Frustrated array of π junctions on the ruby lattice: moment bootstrap

On the infinite ruby lattice (the 3.4.6.4 tiling), each site has a phase θ and an integer charge n = −i∂/∂θ. A site has 2 hexagon bonds and 2 triangle bonds. With θ_ij = θ_i − θ_j,
H = ½ Σ n_i² + (1/3) Σ_hexagon cos θ_ij + (2/3) Σ_triangle cos θ_ij.
Bound the ground-state energy per site, e.

Bounds and proved ranges are rounded outwards (lower ends down, upper ends up). Gaps come from the rounded bounds.

A first lower bound is an uncertainty relation. Let C + iS = −(1/3) Σ_hexagon exp i(θ − θ_j) − (2/3) Σ_triangle exp i(θ − θ_j) around a site, so that C² + S² ≤ 4. For A = n − i(0.4)S, A†A ≥ 0 reads n² ≥ 0.4C − 0.16S². A site's energy is at least ½n² − ½C ≥ 0.08C² − 0.3C − 0.32, so e ≥ −0.60125.

Trial states give the upper bounds −0.118 from a mean-field product with |⟨exp iθ⟩| = 0.68 to 0.76; −0.152 from a product of clusters of 3 sites.

The bootstrap works with the moments of a large periodic lattice's ground state, which stays a ground state when averaged over the space group, complex conjugation, the global phase and (θ, n) → (−θ, −n). Let 1 be a neighbour of site 0 across a hexagon bond and 2 be a neighbour across a triangle bond, with a prime for another such neighbour, and average over the choices. Products are Weyl-ordered. Then
e = ½⟨n²⟩ + (1/3)⟨cos(θ₀ − θ₁)⟩ + (2/3)⟨cos(θ₀ − θ₂)⟩.
Minimizing this under constraints that the ground state obeys gives a lower bound. For any operators O, the matrix ⟨O†O′⟩ is positive (positivity), and ⟨[H, O]⟩ = 0 (stationarity). As no O can lower the energy, the matrix G(O, O′) = ½⟨O†[H, O′] + O′†[H, O]⟩ is positive too (stability). For example,
⟨[H, n₀ exp i(θ₀ − θ₁)]⟩ = 1/6 + (1/6)⟨cos(θ₁ − θ₁′)⟩ + (2/3)⟨cos(θ₁ − θ₂)⟩ − ⟨n₀n₁ cos(θ₀ − θ₁)⟩ + ⟨n₀² cos(θ₀ − θ₁)⟩ − (1/6)⟨cos(2θ₀ − 2θ₁)⟩ − (1/6)⟨cos(2θ₀ − θ₁ − θ₁′)⟩ − (2/3)⟨cos(2θ₀ − θ₁ − θ₂)⟩ = 0
⟨[H, n₀ exp i(θ₀ − θ₂)]⟩ = 1/3 + (1/3)⟨cos(θ₁ − θ₂)⟩ + (1/3)⟨cos(θ₂ − θ₂′)⟩ − ⟨n₀n₂ cos(θ₀ − θ₂)⟩ + ⟨n₀² cos(θ₀ − θ₂)⟩ − (1/3)⟨cos(2θ₀ − 2θ₂)⟩ − (1/3)⟨cos(2θ₀ − θ₁ − θ₂)⟩ − (1/3)⟨cos(2θ₀ − θ₂ − θ₂′)⟩ = 0
G(n, n) = −(1/3)⟨cos(θ₀ − θ₁)⟩ − (2/3)⟨cos(θ₀ − θ₂)⟩
G(exp(iθ), exp(iθ)) = 1/2
G(n exp(iθ), n exp(iθ)) = 1/8 + (3/2)⟨n²⟩ − (1/3)⟨cos(θ₀ − θ₁)⟩ − (2/3)⟨cos(θ₀ − θ₂)⟩
G(exp(iθ), n exp(iθ)) = 1/4 + ⟨n²⟩

The first rung is positivity for the operators 1, n₀, and n_j and exp ±iθ_0j for the 4 neighbours j of site 0. Later rungs add stationarity and stability, which grow with the moments in use, and these groups of operators (not counting any that the first rung has):
phases (25 operators): exp iθ within three steps
far (30 operators): n and exp iθ_ij on bonds with an end within one step
two-step (28 operators): exp iθ_ik for two-step paths ijk that contain site 0
doubles (44 operators): exp 2iθ_ij on bonds at site 0, and exp ±i(θ_ji + θ_jk) for paths ijk that contain site 0
kicks (26 operators): exp iθ_i times 1, n_i, n_j or exp iθ_ij on the same bonds
currents (16 operators): n_i exp ±iθ_ij there
Each dual certificate is checked in interval arithmetic. Its residual is controlled by a priori bounds from ⟨n²⟩ ≤ 2.1, which holds because e is at most the energy of n = 0.

Each row keeps the earlier constraints. Where there was a choice, the first column shows the gap that each candidate would leave, and the best was taken. Gaps to −0.152 are relative to the best trial state's gain over the state n = 0, which is 0.152.
gap if added | added | moments | largest matrix | e ≥ | gap | seconds (other candidates excluded)
– | first rung | 17 | 14 | −0.333 | 119% | 0.01
phases 119%, far 111%, two-step 93%, doubles 82%, kicks 76%, currents 76%, stationarity 119%, stability 119% | kicks | 60 | 26 | −0.267 | 76% | 0.02
phases 70%, far 70%, two-step 72%, doubles 72%, currents 76%, stationarity 74%, stability 76% | phases | 132 | 46 | −0.258 | 70% | 0.03
far 67%, two-step 67%, doubles 66%, currents 70%, stationarity 68%, stability 69% | doubles | 307 | 58 | −0.252 | 66% | 0.1
far 64%, two-step 63%, currents 58%, stationarity 64%, stability 65% | currents | 325 | 74 | −0.240 | 58% | 0.1
far 55%, two-step 53%, stationarity 57%, stability 56% | two-step | 496 | 102 | −0.232 | 53% | 0.3
far 52%, stationarity 52%, stability 52% | stationarity | 496 | 102 | −0.231 | 52% | 0.4
far 51%, stability 51% | stability | 1083 | 102 | −0.229 | 51% | 3
– | far | 1445 | 130 | −0.228 | 50% | 4
The last rung has 148 stationarity equations. Its gap is 55% without currents, 53% without doubles, 52% without two-step, 51% without stationarity, 51% without stability, 51% without far and still 50% without phases or without kicks.

Some optimal moments of the first and last rungs follow. They are uncertified, and quantities at an optimum use their unrounded values. Extremizing a moment on the last rung, with the energy held below the best trial state's, proves a range for it. A dash marks a first-rung moment that isn't in e, or a range that wasn't calculated.
moment | first rung | last rung | proved range
⟨n²⟩ | 0.24 | 0.33 | 0.13 to 0.55
⟨cos(θ₀ − θ₁)⟩ | −0.61 | −0.56 | −0.65 to −0.14
⟨cos(θ₀ − θ₂)⟩ | −0.37 | −0.31 | −0.35 to −0.18
⟨n₀n₁⟩ | – | −0.079 | –
⟨cos(2θ₀ − 2θ₁)⟩ | – | 0.109 | –
At the last optimum, G(exp(iθ), n exp(iθ))² ≤ G(exp(iθ), exp(iθ)) G(n exp(iθ), n exp(iθ)) reads 0.585² ≤ 0.500 × 1.02. In all, −0.228 ≤ e ≤ −0.152. Fitted to the last rung's moments, the operator A ≈ n₀ + 0.39i Σ_hexagon sin θ_0j + 0.38i Σ_triangle sin θ_0j + 0.065i Σ_hexagon sin 2θ_0j + 0.014i Σ_triangle sin 2θ_0j has ⟨A†A⟩ = 0.012 before rounding, against 0.33 for its first term alone, so its square is a nearly tight constraint.

With kicks, phases, doubles, currents and two-step added, at other Josephson couplings:
factor | e ≥ | trial state's e | ⟨n²⟩
1/4 | −0.0164 | −0.0116 | 0.006 to 0.078
1/2 | −0.066 | −0.039 | 0.01 to 0.31
2 | −0.67 | −0.51 | 0.17 to 1.24
4 | −1.69 | −1.36 | 0.29 to 2.10